Ten quantum particles joined as a tree with seven leaves: bounds from springs

Ten distinguishable particles of mass 1 move in the three-dimensional continuum at zero total momentum. They are bonded along 1–2, 1–3, 1–4, 2–5, 2–8, 2–9, 2–10, 5–6, 5–7, and H = Σpᵢ²/2mᵢ + Σ_bonds v(r), with ħ = 1. Bound the ground-state energy E for v = −1/r and v = r⁴.

Bounds are rounded outwards (lower ones down, upper ones up), and the constants in their formulas in the safe direction. Percentages come from the printed numbers.

If the kinetic energy is at least Σap², with each p conjugate to its bond, then E is at least the sum of the lowest levels e(a) of ap² + v. The naive split divides each particle's 1/2m equally among its bonds. Any springs kr²/2 on the bonds give a split that wastes nothing: if their ground state has ⟨r²⟩ = (3/2)D on a bond, then a = kD²/2 and p = Σₗ⟨rₗ·r⟩pₗ/⟨r²⟩ (optimized Hall–Post). In the tables D, a and e are rounded down in turn, and sums count each bond of a row. For k = 1 the normal modes' z = ω² solve (z − 1)⁴(z² − 4z + 1)(z³ − 10z² + 25z − 10) = 0, and are 0.268, 0.492, 1, 1, 1, 1, 3.24, 3.73, 6.26, so Σω = ΣD ≈ 11.45.
bonds | naive a | D | a
1–2, 2–5 | 1/6 + 1/10 = 4/15 | 1.15301 | 0.66471
1–3, 1–4, 5–6, 5–7 | 1/6 + 1/2 = 2/3 | 1.32409 | 0.87660
2–8, 2–9, 2–10 | 1/10 + 1/2 = 3/5 | 1.28416 | 0.82453

For v = −1/r, scaling gives e(a) = −0.25/a. The best springs obey k ∝ 1/D^(3/2), solved by iteration (0.1 s) and rounded.
bond | naive e | e at k = 1 | tuned k | D | a | e
1–2 (×2) | −0.9375 | −0.3762 | 1 | 1.1959 | 0.7150 | −0.3497
1–3 (×4) | −0.3750 | −0.2852 | 0.58 | 1.7172 | 0.8551 | −0.2924
2–8 (×3) | −0.4167 | −0.3033 | 0.69 | 1.5330 | 0.8107 | −0.3084
Summing over bonds gives E ≥ −4.6251 (naive), −2.8031 (k = 1) and −2.7942 (tuned k). Parabolas α + 0.03 kr²/2 that touch v lie above it, so envelope theory gives Σα + (3/2)Σω ≤ −3.7225 + 14.3243 × √0.03, and E ≤ −1.2414. A Gaussian with variances sD has ⟨H⟩ ≤ 3.5811/s − 5.8278/√s, so E ≤ −2.3710 at s = 1.51. Write it as exp(−ρ²/4s). Any function of this hyperradius ρ sees at most −0.53054∇² − 29.431/ρ in 27 dimensions, the operator that reproduces those terms, so E ≤ −2.4151. On a tree, a product of two-body ground states has no cross terms, so E ≤ 9 e(1) ≤ −2.2500.
Thus −2.7942 ≤ E ≤ −2.4151. Relative to the best upper bound, the three splits fall short by 92%, 16% and 16%, and the envelope misses by 49%. Tuning the springs closes 2% of the gap left at k = 1.

For v = r⁴, scaling gives e(a) ≥ 3.79967 a^(2/3). The best springs obey k ∝ D, solved by iteration (0.1 s) and rounded.
bond | naive e | e at k = 1 | tuned k | D | a | e
1–2 (×2) | 1.574 | 2.89401 | 0.91 | 1.20013 | 0.65534 | 2.86675
1–3 (×4) | 2.899 | 3.48027 | 1 | 1.32655 | 0.87986 | 3.48889
2–8 (×3) | 2.703 | 3.34105 | 0.98 | 1.29926 | 0.82715 | 3.34812
Summing over bonds gives E ≥ 22.853 (naive), 29.73225 (k = 1) and 29.73342 (tuned k). Parabolas α + 3.98 kr²/2 that touch v lie below it, so envelope theory gives Σα + (3/2)Σω ≥ −8.453 + 16.965 × √3.98, and E ≥ 25.392. A Gaussian with variances sD has ⟨H⟩ ≤ 4.2414/s + 224.76 s², so E ≤ 30.108 at s = 0.211. Functions of its hyperradius see at most −0.62836∇² + 0.28705 ρ⁴ in 27 dimensions, so E ≤ 30.040. On a tree, a product of two-body ground states has no cross terms, so E ≤ 9 e(1) ≤ 34.198, as e(1) ≤ 3.79968.
Thus 29.73342 ≤ E ≤ 30.040. Relative to the best upper bound, the three splits fall short by 24%, 1.0% and 1.0%, and the envelope misses by 15%. Tuning the springs closes under 1% of the gap left at k = 1.